Casimir bounds for Cr₇Mn₂ as a ring of 8 with one edge capped

Sites 1, 2, 4, 5, 6, 7, 9 are Cr³⁺ (s = 3/2); sites 3, 8 are Mn²⁺ (s = 5/2). H = Σ J Sᵢ·Sⱼ over 10 bonds (model values, cm⁻¹):
J = 20 on 1–2, 4–5, 5–6, 6–7
J = 12 on 1–8, 2–3, 3–4, 7–8
J = 6 on 1–9, 2–9
Bound E₀, the lowest of its 589,824 energies, by splitting H into solvable pieces.

Bounds, including those in the coupled state's steps, are rounded outwards (lower ones down, upper ones up). Gaps, the slack and its shares come from the printed numbers.

If H is a sum of pieces, E₀ is at least the sum of their lowest eigenvalues. S(A) sums the spins on the sites A, so S(A)² = Σ s(s+1) + 2Σ Sᵢ·Sⱼ. Two such spins of sizes a and b, coupled to c (written a ⊗ b → c), have S(A)·S(B) = [c(c+1) − a(a+1) − b(b+1)]/2. Images are under (1 2)(3 8)(4 7)(5 6).

Minimizing each bond, E₀ ≥ −4×20×(3/2)×(3/2 + 1) − 4×12×(3/2)×(5/2 + 1) − 2×6×(3/2)×(3/2 + 1) = −597. That would need S₁·S(2,8,9) = −2×3.75 − 5.25 = −12.75, below its minimum −9.75.

A star is a site with some of its neighbours. A linear program shares the couplings among stars:
  6 S₁·S(2,8,9) ≥ −6×(3/2)×(11/2 + 1) = −58.5; likewise S₂·S(1,3,9)
  4 S₁·S(2,8) ≥ −4×(3/2)×(4 + 1) = −30; likewise S₂·S(1,3)
  2 S₃·S(2,4) ≥ −2×(5/2)×(3 + 1) = −20; likewise S₈·S(1,7)
  10 S₄·S(3,5) ≥ −10×(3/2)×(4 + 1) = −75; likewise S₇·S(6,8)
  10 S₅·S(4,6) ≥ −10×(3/2)×(3 + 1) = −60; likewise S₆·S(5,7)
Pairs in several pieces get their full J: 2×6 + 2×4 = 20 on 1–2; 6 + 4 + 2 = 12 on 1–8; 10 + 2 = 12 on 3–4; 2×10 = 20 on 4–5, 5–6 (and pairs equivalent by symmetry). So E₀ ≥ −2×58.5 − 2×30 − 2×20 − 2×75 − 2×60 = −487. No weights do better: ⟨Sᵢ·Sⱼ⟩ = −2.25 on 1–2, 1–9, 2–9; −5.25 on 1–8, 2–3; −4.75 on 3–4, 7–8; −2.75 on 4–5, 6–7; −3.25 on 5–6 obeys all such inequalities at this energy. But it makes S(1,2,9)² = 11.25 + 2×(−3×2.25) = −2.25, below its minimum 0.75.

Adding triangles:
  7 S₁·S(2,8) ≥ −7×(3/2)×(4 + 1) = −52.5; likewise S₂·S(1,3)
  3 S(1,2,9)² ≥ 3×(1/2)×(3/2) = 2.25
  2 S₃·S(2,4) ≥ −2×(5/2)×(3 + 1) = −20; likewise S₈·S(1,7)
  10 S₄·S(3,5) ≥ −10×(3/2)×(4 + 1) = −75; likewise S₇·S(6,8)
  10 S₅·S(4,6) ≥ −10×(3/2)×(3 + 1) = −60; likewise S₆·S(5,7)
  3 S₁·S₈ ≥ −3×(3/2)×(5/2 + 1) = −15.75; likewise S₂·S₃
Pairs in several pieces get their full J: 2×7 + 6 = 20 on 1–2; 7 + 3 + 2 = 12 on 1–8; 10 + 2 = 12 on 3–4; 2×10 = 20 on 4–5, 5–6 (and pairs equivalent by symmetry). Subtract the squares' s(s+1) terms, 9×3.75 = 33.75. So E₀ ≥ −2×52.5 + 2.25 − 2×20 − 2×75 − 2×60 − 2×15.75 − 33.75 = −478.

S(A)², S(B)² and S(A)·S(B) commute, so mixed pieces are solvable too, bonded or not:
  3.8 S₁·S(2,8,9) + 0.6 S(2,8,9)² is least at 3/2 ⊗ 9/2 → 3: 3.8×(−8.25) + 0.6×24.75 = −16.5 [2 images]
  6.2 S₁·S(2,8) ≥ −6.2×(3/2)×(4 + 1) = −46.5; likewise S₂·S(1,3)
  S(1,7,8)² ≥ (1/2)×(3/2) = 0.75; likewise S(2,3,4)²
  −1.2 S₃·S(1,9) + 0.5 S(1,9)² is least at 5/2 ⊗ 3 → 11/2: −1.2×7.5 + 0.5×12 = −3 [2 images]
  10 S₄·S(3,5) ≥ −10×(3/2)×(4 + 1) = −75; likewise S₇·S(6,8)
  10 S₅·S(4,6) ≥ −10×(3/2)×(3 + 1) = −60; likewise S₆·S(5,7)
  −2 S₁·S₇ ≥ −2×(3/2)×(3/2) = −4.5; likewise S₂·S₄
Pairs in several pieces get their full J: 2×6.2 + 2×3.8 = 20 on 1–2; 1.2 − 1.2 = 0 on 1–3, 3–9; 2 − 2 = 0 on 1–7; 6.2 + 3.8 + 2 = 12 on 1–8; 3.8 + 1.2 + 1 = 6 on 1–9; 10 + 2 = 12 on 3–4; 2×10 = 20 on 4–5, 5–6 (and pairs equivalent by symmetry). Subtract the squares' s(s+1) terms, 8.4×3.75 + 3.2×8.75 = 59.5. So E₀ ≥ −2×16.5 − 2×46.5 + 2×0.75 − 2×3 − 2×75 − 2×60 − 2×4.5 − 59.5 = −469.

Any state's mean energy bounds E₀ from above. A collinear state with 2, 4, 6, 8 down frustrates 1–9 and gives −8×45 − 13.5 + 13.5 = −360. In a coupled state Sᵢ acts as gᵢS(A) (projection theorem), with g = 1 at first. Joining A to B adds the energy K times the product S(A)·S(B), where K = Σ J gᵢgⱼ over the bonds between them:
  Align S(2,8) to 4: g = 3/8 for s = 3/2 and 5/8 for s = 5/2.
  Align S(3,5) to 4: g = 3/8 for s = 3/2 and 5/8 for s = 5/2.
  S(3,5) with S₄, 4 ⊗ 3/2 → 5/2: product (8.75 − 20 − 3.75)/2 = −7.5, K = 12×(5/8) + 20×(3/8) = 15, energy −112.5; g scales by (20 − 7.5)/8.75 = 10/7 and −3/7.
  S(3,4,5) with S₇, 5/2 ⊗ 3/2 → 4: product (20 − 8.75 − 3.75)/2 = 3.75, K = 0, energy 0; g scales by (8.75 + 3.75)/20 = 5/8 and 3/8.
  S₁ with S(2,8), 3/2 ⊗ 4 → 5/2: product (8.75 − 3.75 − 20)/2 = −7.5, K = 20×(3/8) + 12×(5/8) = 15, energy −112.5; g scales by (3.75 − 7.5)/8.75 = −3/7 and 10/7.
  S(1,2,8) with S₆, 5/2 ⊗ 3/2 → 4: product (20 − 8.75 − 3.75)/2 = 3.75, K = 0, energy 0; g scales by (8.75 + 3.75)/20 = 5/8 and 3/8.
  S(1,2,6,8) with S(3,4,5,7), 4 ⊗ 4 → 0: product (0 − 20 − 20)/2 = −20, K = 12×(75/224)×(125/224) + 20×(75/224)×(3/8) + 20×(3/8)×(3/8) + 12×(3/8)×(125/224) > 10.0769, energy < −201.53.
So E₀ ≤ −2×112.5 − 201.53 = −426.53, with S = 3/2 carried by S₉.

method | certified E₀ | relative gap to −444.85
10 bonds | ≥ −597.00 | 34%
+ 15 stars | ≥ −487.00 | 9.5%
+ 1 triangle | ≥ −478.00 | 7.5%
14 pieces as above | ≥ −469.00 | 5.4%
best mixed pieces found (0.6 s) | ≥ −466.06 | 4.8%
SDP, ⟨O†O⟩ ≥ 0 for O linear in the spins (20 moments, <0.1 s) | ≥ −577.93 | 30%
SDP, O quadratic (366 moments, 0.1 s) | ≥ −447.46 | 0.59%
collinear | ≤ −360.00 | 19%
coupled | ≤ −426.53 | 4.1%
matrix-product state (80 multiplets kept, S = 3/2, 0.8 s) | ≤ −444.85 | 0

Uncertified ⟨Sᵢ·Sⱼ⟩, averaged over images, in the matrix-product state (coupled state in brackets): −2.67 (−2.81) on 1–2, −4.58 (−4.21) on 1–8, −0.31 (0.00) on 1–9, −4.50 (−4.44) on 3–4, −2.80 (−2.81) on 4–5, −2.90 (−2.51) on 5–6. The last split's slack, −444.85 + 469 = 24.15, divides among its pieces by how far their means in that state (from unrounded correlations) exceed their minima:
piece | mean | minimum | share with images
10 S₅·S(4,6) | −56.96 | −60 | 25%
10 S₄·S(3,5) | −72.9 | −75 | 17%
−1.2 S₃·S(1,9) + 0.5 S(1,9)² | −1.06 | −3 | 16%
3.8 S₁·S(2,8,9) + 0.6 S(2,8,9)² | −14.87 | −16.5 | 13%
6.2 S₁·S(2,8) | −44.96 | −46.5 | 13%
S(1,7,8)² | 2.06 | 0.75 | 11%
−2 S₁·S₇ | −3.96 | −4.5 | 4%
Rounding makes the shares total 99%.